Stark shift of methyl hypochlorite at 30 kV/cm

Treat methyl hypochlorite (SMILES COCl) as a rigid rotor with principal axes a, b and c, ignoring nuclear spin. Its calculated dipole (B3LYP/def2-SVPD) is 1.44 D along the a axis and 1.14 D along the b axis. With no angular momentum about the field, a state is a function of the field's direction n = (x, y, z) in the frame (a, b, c). In GHz, with its rounded rotational constants, a coupling of 0.5034 per D·kV/cm and L = −i n×∇ on the unit sphere,

H = 42.7 L_x² + 6.08 L_y² + 5.51 L_z² − 21.7x − 17.2y.

Bound its lowest eigenvalue E, and how well 30 kV/cm orients the dipole. All claims are about this model, not about experiment.

Bounds, including derived ones and any figure marked "at least", are rounded outwards (lower ones down, upper ones up), and the field term's minimum is rounded down. Gaps and percentages come from the printed bounds.

The field term alone gives E ≥ −27.6899. To use the kinetic energy, take Barta's bound E ≥ min Hψ/ψ with ψ = exp(k·n). The linear part of this local energy is (11.59k_x − 21.7)x + (48.21k_y − 17.2)y, when k_z = 0, and the rest is −42.7(n×k)_x² − 6.08(n×k)_y² − 5.51(n×k)_z². Cancelling the linear part, with k ≈ (1.87, 0.357, 0), proves E ≥ −26.8. The better choice k = (0.95, 0.28, 0) has

Hψ/ψ ≈ −10.69x − 3.701y − 0.432x² + 2.931xy − 4.973y² − 8.835z².

Add 8.84(x² + y² + z² − 1), which is zero, and complete the squares:

8.408(x + 0.1743y − 0.6357)² + 3.612(y − 0.2544)² + 0.00512z² − 12.471.

Done in exact fractions, this gives E ≥ −12.48.

From above, k = (1.23, 0.32, 0) has |⟨n⟩| = coth 2|k| − 1/(2|k|) = 0.6190620, with |k| = 1.270945, and energy (0.6190620/1.270945)(5.795·1.23² + 24.105·0.32² − 21.7·1.23 − 17.2·0.32). Hence E ≤ −10.209.

For a convergent ladder, keep the spherical harmonics up to J, and within the rest replace the field term by its minimum, about −27.6899. That lowers H and leaves only shell J + 1 coupled; higher shells lie above 5.51(J + 2)(J + 3) − 27.6899. At J = 0 the coupled levels solve E = −21.7²/[3(−16.10 − E)] − 17.2²/[3(20.52 − E)], the rest of shell 1 lies at 21.09, and the bound is the least of all these.

J | lower | Ritz (upper) | gap/|E| | time
0 | −24 | 0 | 233% | 5 ms
1 | −11.6 | −9.2 | 23% | 6 ms
2 | −10.313 | −10.259 | 0.52% | 6 ms
3 | −10.29755 | −10.29702 | 0.0051% | 7 ms
4 | −10.297461 | −10.297458 | 2.9×10⁻⁵% | 7 ms
5 | −10.297461 | −10.297460 | 9.7×10⁻⁶% | 8 ms

So the exponentials miss E by 21% from below and 0.86% from above, and the ladder passes them at J = 1 and J = 2. Second-order perturbation theory, −(21.7²/11.59 + 17.2²/48.21)/3 = −15.59, is too low by at least 5.2. Harmonic libration about the field, with quanta 17.47 and 33.45, gives half their sum less 27.6899, or −2.23, too high by at least 8.0. Taken alone, the dipole along a gives [−8.9424, −8.9423] and the dipole along b gives [−1.9990, −1.9989]; their sum is too low by at least 0.64.

E is concave in the field, and its slope against the relative field is −√(21.7² + 17.2²)⟨cos⟩, for the angle between dipole and field. At 29.7 and 30.3 kV/cm it is at least −10.14016 and −10.4553, against at most −10.29746 midway. So (−10.14016 + 10.29746)/0.01 ≤ √(21.7² + 17.2²)⟨cos⟩ ≤ (−10.29746 + 10.4553)/0.01, and for methyl hypochlorite ⟨cos⟩ lies in [0.5680, 0.5701]. The last Ritz state has ⟨n⟩ = (0.601, 0.157, 0), uncertified, for a dipole along (0.784, 0.621, 0). The next eigenvalue of this H, 11.59 above E without a field, lies in [13.01745, 13.01746] by the last row's matrices, which is 23.3149 to 23.3150 above it.

Gaps and ratios use the printed bounds unless stated. Intermediate decimals and uncertified values are each rounded from full precision. The comparisons with E use the table's best bounds, which are tighter than the worked exponentials'.